Temple's bound for LiH₄⁶⁺ as a trigonal umbrella

Nucleus 1 (charge 3) is at (0,0,0); nuclei 2–4 (charge 1) are at height z = −0.8, 1.2 from the z axis, at azimuths 0°, 120° and 240°; nucleus 5 (charge 1) is at (0,0,1.2). They are held fixed. An electron in ℝ³, at distances r₁, …, r₅ from them, has H = −½Δ − 3/r₁ − 1/r₂ − 1/r₃ − 1/r₄ − 1/r₅ in atomic units. We enclose its ground energy E from a trial function's mean ⟨H⟩ and variance σ².

Bounds are rounded outwards (lower ones down, upper ones up), and gaps come from the printed numbers. Each basis's ⟨H⟩ and Eckart's numerator are rounded up, and ρ and Eckart's denominator down.

The point group C₃v makes the sites within {2–4} equivalent. The distances, which the sums use unrounded, are
site | to 1 | to 2 | to 3 | to 4 | to 5 | others' charge/distance, summed | ⟨H⟩ in its 1s orbital
1 | 0 | 1.44 | 1.44 | 1.44 | 1.2 | 2.91 | −7.41
2 | 1.44 | 0 | 2.08 | 2.08 | 2.33 | 3.47 | −3.63
5 | 1.2 | 2.33 | 2.33 | 2.33 | 0 | 3.79 | −3.75

The ground state has no node, so the group leaves it unchanged, and all trial functions below are invariant too. If ρ is at most the next level of that symmetry, then ⟨(H−E)(H−ρ)⟩ ≥ 0, so E ≥ ⟨H⟩ − σ²/(ρ − ⟨H⟩) once ⟨H⟩ < ρ. Birman–Schwinger with N Sturmian shells on each of the 5 sites and a bounded tail certifies these floors under the first three such levels:
N | lowest | second | third | time
2 | −9.43 | −4.95 | −4.92 | 40 ms
4 | −7.82 | −4.08 | −3.84 | 30 ms
6 | −7.56 | −4.01 | −3.64 | 50 ms
8 | −7.49 | −4.00 | −3.59 | 0.1 s
12 | −7.45 | −3.99 | −3.56 | 0.7 s
16 | −7.428 | −3.987 | −3.549 | 4.4 s
So take ρ = −3.99.

As a first trial function u, add up
3e^(−0.8r₁²) + 10e^(−4r₁²) + 8e^(−25r₁²).
With T = −½Δ and V = T − H, normalized u has ⟨T⟩ = 3.81, ⟨V⟩ = 11.14, ‖Tu‖² = 57.2, 2⟨Tu,Vu⟩ = 175.1 and ⟨V²⟩ = 188.1. So ⟨H⟩ is in [−7.33, −7.32] and σ² = ‖Hu‖² − ⟨H⟩² ≈ 57.2 − 175.1 + 188.1 − 53.7, from unrounded integrals, is at most 16.6, which gives E ≥ −7.33 − 16.6/3.33 ≥ −12.4.

Now give each site Gaussians with exponents 0.2×2.5ʲ, j = 0–31 for s, 1–10 for p, 1–6 for d and 2–4 for f, and keep their combinations of that symmetry; the interval integrals take 13 s. Temple uses the Ritz vector, and Lehmann's bound is Temple's maximized over the basis, which grows in j or in angular momentum, whichever gives the smaller σ². The split is the percentage of σ² within 0.04 of a site, from 0.04 to 0.4, and beyond 0.4 (uncertified).
basis | size | ⟨H⟩ | σ² ≤ | split | Temple | Lehmann | its gap/(−E)
s, j≤3 | 12 | −6.978 | 20.3 | 38/54/8 | −13.78 | −9.24 | 31%
s, j≤6 | 21 | −7.399 | 15.3 | 87/13/<1 | −11.89 | −8.83 | 19%
s, j≤10 | 33 | −7.412 | 3.08 | 99/1/<1 | −8.32 | −8.01 | 8.1%
s, j≤15 | 48 | −7.4129 | 0.341 | 94/2/4 | −7.513 | −7.507 | 1.3%
s, j≤20 | 63 | −7.4129 | 0.0532 | 62/10/28 | −7.429 | −7.428 | 0.20%
s, j≤25 | 78 | −7.41294 | 0.0240 | 16/22/62 | −7.4200 | −7.4192 | 0.084%
sp, j≤25 | 118 | −7.41445 | 0.00955 | 38/14/48 | −7.4173 | −7.4169 | 0.033%
spd, j≤25 | 148 | −7.41468 | 0.00485 | 71/7/22 | −7.4161 | −7.4160 | 0.018%
spd, j≤31 | 166 | −7.414689 | 0.00178 | 21/18/61 | −7.41521 | −7.41507 | 0.0051%
spdf, j≤31 | 190 | −7.414725 | 0.000535 | 47/15/38 | −7.41489 | −7.41486 | 0.0018%
In the last row Temple's bound is 0.000535/3.42 ≈ 0.00016 under ⟨H⟩, and beats the Sturmian floor −7.428.

Raising the top exponent from 1907 to 186265 divides σ² by 9.0 and lifts Temple's bound by 0.81, while the unrounded ⟨H⟩ moves by 6×10⁻⁵. A missing cusp costs variance in proportion to (charge × ψ)² at the site. The best ψ has |ψ| = 2.9 at {1}, |ψ| = 0.063 at {2–4} and |ψ| = 0.13 at {5}, which, counting every site, predicts shares of 100%, <1% and <1%; within 0.04 of the sites, the row s, j≤10 has 100%, <1% and <1%. In the row s, j≤3, Lehmann's vector cuts Temple's error, measured from −7.414725, 3.5-fold although only 42% of it is the wanted state; 11% is the last row's second Ritz state, at −3.99.

Leaving out some of the 190 functions moves the two unrounded bounds as follows:
left out | ⟨H⟩ rises by | Lehmann falls by
j>10 | 6.1×10⁻⁵ | 0.28
exponents up to 0.5 | 9.6×10⁻⁵ | 0.00014
p | 0.00019 | 0.00088
d | 0.00017 | 0.00069
f | 3.6×10⁻⁵ | 0.00021
those on {1} | 1.0 | 1.1
those on {2–4} | 0.00088 | 0.00076
those on {5} | 0.00057 | 0.00060

With ρ = −4.95 from N = 2, Temple's last gap would be 0.00022 in place of 0.00016. Lehmann's method with two levels under ρ = −3.55 gives E ≥ −7.41484. Its floor for the second level of this symmetry, with the second Ritz value, puts that level in [−3.98586, −3.98523], which is [3.42886, 3.42961] above E. By Eckart's inequality, at most (⟨H⟩ − E)/(ρ − E) ≤ 0.00012/3.42 ≤ 3.6×10⁻⁵ of the last Ritz vector's squared norm lies outside the true state. Altogether −7.41484 ≤ E ≤ −7.414725.